Ground-state bootstrap of a soft mode with three components

On the whole of ℝ³, with ħ = 1, H = ½(p_x² + p_y² + p_z²) + V and
  V = −0.5(x² + y² + z²) + 0.25(x² + y² + z²)² − 0.5(x²y² + x²z² + y²z²) + 0.5(x² + y² + z²)³ − 0.5xyz.
Bound the ground energy E₀ on both sides.

Bounds, including derived ones, are rounded outwards (lower ones down, upper ones up). Widths and growth factors come from the printed numbers, and keep two significant digits.

Expanded, V = 0.5x⁶ + 1.5x⁴y² + 1.5x⁴z² + 1.5x²y⁴ + 3x²y²z² + 1.5x²z⁴ + 0.5y⁶ + 1.5y⁴z² + 1.5y²z⁴ + 0.5z⁶ + 0.25x⁴ + 0.25y⁴ + 0.25z⁴ − 0.5xyz − 0.5x² − 0.5y² − 0.5z². The ground state is invariant under (y, z) → (−y, −z), (x, z) → (−x, −z), (y, z) → (z, y) and (x, y) → (y, x). The partial derivatives of V are
  V_x = 3x⁵ + 6x³y² + 6x³z² + 3xy⁴ + 6xy²z² + 3xz⁴ + x³ − 0.5yz − x
  V_y = 3x⁴y + 6x²y³ + 6x²yz² + 3y⁵ + 6y³z² + 3yz⁴ + y³ − 0.5xz − y
  V_z = 3x⁴z + 6x²y²z + 6x²z³ + 3y⁴z + 6y²z³ + 3z⁵ + z³ − 0.5xy − z
Stationarity, ⟨[H, O]⟩ = 0, gives
  O = xp_x: ⟨p_x²⟩ = 3⟨x⁶⟩ + 6⟨x⁴y²⟩ + 6⟨x⁴z²⟩ + 3⟨x²y⁴⟩ + 6⟨x²y²z²⟩ + 3⟨x²z⁴⟩ + ⟨x⁴⟩ − 0.5⟨xyz⟩ − ⟨x²⟩
So E₀ = ⟨ε⟩, with ε = 2x⁶ + 6x⁴y² + 6x⁴z² + 6x²y⁴ + 12x²y²z² + 6x²z⁴ + 2y⁶ + 6y⁴z² + 6y²z⁴ + 2z⁶ + 0.75x⁴ + 0.75y⁴ + 0.75z⁴ − 1.25xyz − x² − y² − z².

Every state has ⟨O†O⟩ ≥ 0, and the ground state also has ⟨O†[H, O]⟩ ≥ 0, as O cannot lower its energy. For O = ∂_x + W, with a polynomial W, these are ⟨P⟩ ≥ 0 and ⟨N⟩ ≥ 0, where
  P = xV_x + W² − W_x, N = ½V_xx − 2WV_x + 0.5|∇W|², and likewise in the other variables.

From below:
  O = ∂_x + 1.23x − 0.084yz + 0.717x³ + 0.595xy² + 0.595xz²: P₁ = 3.514089x⁶ + 6.85323x⁴y² + 6.85323x⁴z² + 3.354025x²y⁴ + 6.70805x²y²z² + 3.354025x²z⁴ − 0.120456x³yz − 0.09996xy³z − 0.09996xyz³ + 2.76382x⁴ + 1.4637x²y² + 1.4637x²z² + 0.007056y²z² − 0.70664xyz − 1.6381x² − 0.595y² − 0.595z² − 1.23
  O = ∂_y + 1.23y − 0.084xz + 0.595x²y + 0.717y³ + 0.595yz²: P₂ = 3.354025x⁴y² + 6.85323x²y⁴ + 6.70805x²y²z² + 3.514089y⁶ + 6.85323y⁴z² + 3.354025y²z⁴ − 0.09996x³yz − 0.120456xy³z − 0.09996xyz³ + 1.4637x²y² + 0.007056x²z² + 2.76382y⁴ + 1.4637y²z² − 0.70664xyz − 0.595x² − 1.6381y² − 0.595z² − 1.23
  O = ∂_z + 1.23z − 0.084xy + 0.595x²z + 0.595y²z + 0.717z³: P₃ = 3.354025x⁴z² + 6.70805x²y²z² + 6.85323x²z⁴ + 3.354025y⁴z² + 6.85323y²z⁴ + 3.514089z⁶ − 0.09996x³yz − 0.09996xy³z − 0.120456xyz³ + 0.007056x²y² + 1.4637x²z² + 1.4637y²z² + 2.76382z⁴ − 0.70664xyz − 0.595x² − 0.595y² − 1.6381z² − 1.23
  ε − 0.5P₁ − 0.5P₂ − 0.5P₃ = 0.2429555x⁶ + 0.8963725x⁴y² + 0.8963725x⁴z² + 0.8963725x²y⁴ + 1.937925x²y²z² + 0.8963725x²z⁴ + 0.2429555y⁶ + 0.8963725y⁴z² + 0.8963725y²z⁴ + 0.2429555z⁶ + 0.160188x³yz + 0.160188xy³z + 0.160188xyz³ − 0.63191x⁴ − 1.467228x²y² − 1.467228x²z² − 0.63191y⁴ − 1.467228y²z² − 0.63191z⁴ − 0.19004xyz + 0.41405x² + 0.41405y² + 0.41405z² + 1.845
This equals 1.845 + Σ vᵀGv, where the positive pivots of G's Gaussian elimination show that it is a sum of squares:
  v = (xz², xy², x³, yz, x), G = [0.3283725, 0.3159625, 0.27568625, 0.040094, −0.363584; 0.3159625, 0.3383725, 0.27918625, 0.043594, −0.366614; 0.27568625, 0.27918625, 0.2429555, 0.036594, −0.315955; 0.040094, 0.043594, 0.036594, 0.006772, −0.04752; −0.363584, −0.366614, −0.315955, −0.04752, 0.41405], pivots ≈ 0.33, 0.034, 0.0059, 0.0010, 6.8×10⁻⁴
  v = (yz², y³, x²y, xz, y), G = [0.3283725, 0.27568625, 0.316, 0.04, −0.363; 0.27568625, 0.2429555, 0.279, 0.0365, −0.315955; 0.316, 0.279, 0.338, 0.0435, −0.367; 0.04, 0.0365, 0.0435, 0.00794, −0.0475; −0.363, −0.315955, −0.367, −0.0475, 0.41405], pivots ≈ 0.33, 0.012, 0.018, 0.0022, 8.0×10⁻⁴
  v = (z³, y²z, x²z, z), G = [0.2429555, 0.284, 0.284, −0.315955; 0.284, 0.345, 0.337, −0.374; 0.284, 0.337, 0.345, −0.374; −0.315955, −0.374, −0.374, 0.41405], pivots ≈ 0.24, 0.013, 0.011, 7.5×10⁻⁴
Hence E₀ ≥ 1.845.

From above:
  O = ∂_x + 3.4x: N₄ = −20.4x⁶ − 40.8x⁴y² − 40.8x⁴z² − 20.4x²y⁴ − 40.8x²y²z² − 20.4x²z⁴ + 0.7x⁴ + 9x²y² + 9x²z² + 1.5y⁴ + 3y²z² + 1.5z⁴ + 3.4xyz + 8.3x² + 5.28
  O = ∂_y + 3.4y: N₅ = −20.4x⁴y² − 40.8x²y⁴ − 40.8x²y²z² − 20.4y⁶ − 40.8y⁴z² − 20.4y²z⁴ + 1.5x⁴ + 9x²y² + 3x²z² + 0.7y⁴ + 9y²z² + 1.5z⁴ + 3.4xyz + 8.3y² + 5.28
  O = ∂_z + 3.4z: N₆ = −20.4x⁴z² − 40.8x²y²z² − 40.8x²z⁴ − 20.4y⁴z² − 40.8y²z⁴ − 20.4z⁶ + 1.5x⁴ + 3x²y² + 9x²z² + 1.5y⁴ + 9y²z² + 0.7z⁴ + 3.4xyz + 8.3z² + 5.28
  −ε − 0.14N₄ − 0.14N₅ − 0.14N₆ = 0.856x⁶ + 2.568x⁴y² + 2.568x⁴z² + 2.568x²y⁴ + 5.136x²y²z² + 2.568x²z⁴ + 0.856y⁶ + 2.568y⁴z² + 2.568y²z⁴ + 0.856z⁶ − 1.268x⁴ − 2.94x²y² − 2.94x²z² − 1.268y⁴ − 2.94y²z² − 1.268z⁴ − 0.178xyz − 0.162x² − 0.162y² − 0.162z² − 2.2176
This equals −3.05 + Σ vᵀGv:
  v = (xyz, z², y², x², 1), G = [0.504, 0, 0, 0, −0.089; 0, 0.234, 0.389, 0.44, −0.4195; 0, 0.389, 0.732, 0.78, −0.741; 0, 0.44, 0.78, 0.912, −0.841; −0.089, −0.4195, −0.741, −0.841, 0.8324], pivots ≈ 0.50, 0.23, 0.085, 0.057, 0.029
  v = (xz², xy², x³, x), G = [2.568, 1.32, 1.284, −1.91; 1.32, 0.81, 0.704, −1.04; 1.284, 0.704, 0.856, −1.09; −1.91, −1.04, −1.09, 1.52], pivots ≈ 2.6, 0.13, 0.20, 0.0067
  v = (yz², y³, x²y, y), G = [0.936, 0.7925, 0.996, −1.09; 0.7925, 0.856, 0.879, −1; 0.996, 0.879, 1.16, −1.21; −1.09, −1, −1.21, 1.32], pivots ≈ 0.94, 0.18, 0.093, 0.0052
  v = (z³, y²z, z), G = [0.856, 0.816, −0.751; 0.816, 0.983, −0.769; −0.751, −0.769, 0.677], pivots ≈ 0.86, 0.21, 0.0044
Hence E₀ ≤ 3.05.

Give weight 1 to x, y and z and weight 3 to each momentum. Both conditions, for all O up to a total weight, and stationarity, for products of two such O, form a semidefinite program in the moments. Its least and greatest ⟨H⟩ bound E₀, and its duals are checked exactly. The width between the bounds is relative to the zero-point energy, E₀ − min V ≈ 2.13.

constraints | free moments | lower | upper | width | seconds
⟨V⟩ with position moments only | 8 | −0.2070 | none | — | 0.04
weight 3, without ⟨O†[H, O]⟩ ≥ 0 | 8 | 1.846 | none | — | 0.07
weight 3 (23 operators) | 11 | 1.846 | 2.61 | 0.36 | 0.09
weight 4 (47 operators) | 22 | 1.886 | 1.937 | 0.024 | 0.2
weight 5 (86 operators) | 38 | 1.9215 | 1.9251 | 0.0017 | 0.6
weight 6 (150 operators) | 59 | 1.923710 | 1.923808 | 4.6×10⁻⁵ | 2
weight 7 (249 operators) | 92 | 1.92376570 | 1.92376580 | 4.7×10⁻⁸ | 6

Trial states give E₀ ≤ 1.962 (Hartree product) and E₀ ≤ 1.92376593 (24 oscillator states a variable). The bootstrap's upper bound passes the first at weight 4.

With constraints left out at weight 5, each bound's distance from the opposite end of the best interval, [1.92376570, 1.92376580], grows by the factor in brackets:

restriction | lower | upper
momenta appear in no product | 1.9152 (×3.8) | 2.54 (×460)
no O above weight 3 mixes variables | 1.882 (×18) | 2.40 (×360)
no O above weight 3 mixes three variables | 1.9215 (×1.0) | 1.9275 (×2.8)
⟨O†O⟩ only without momenta | 1.01 (×400) | 2.05 (×95)
⟨O†O⟩ only to weight 4 | 1.892 (×14) | 1.935 (×8.4)

The same constraints bound other means. The further columns are uncertified.

mean of | certified at weight 5 | a loose optimum at weight 3, without ⟨O†[H, O]⟩ ≥ 0 | Hartree product state
x² | [0.24612, 0.24700] | 0.24 | 0.24
x²y² | [0.05470, 0.05516] | 0.062 | 0.057
x⁴ | [0.1617, 0.1630] | 0.17 | 0.15
p_x² | [1.0641, 1.0657] | 1.02 | 1.08

The covariance of x² and y² is in [−0.00631, −0.00541], so they are anticorrelated. O = x + 0.02yz − 0.1x³ − 0.09xy² − 0.09xz² has zero mean, ⟨O[H, O]⟩ ≤ 0.3958 and ⟨O²⟩ ≥ 0.1975, so E₁ − E₀ ≤ 2.005 (diagonalization gives 1.999). The harmonic approximation min V + ½Σω, with min V ≈ −0.207 and ω ≈ 0.91, 0.91, 2.07, gives 1.738, which is provably too low.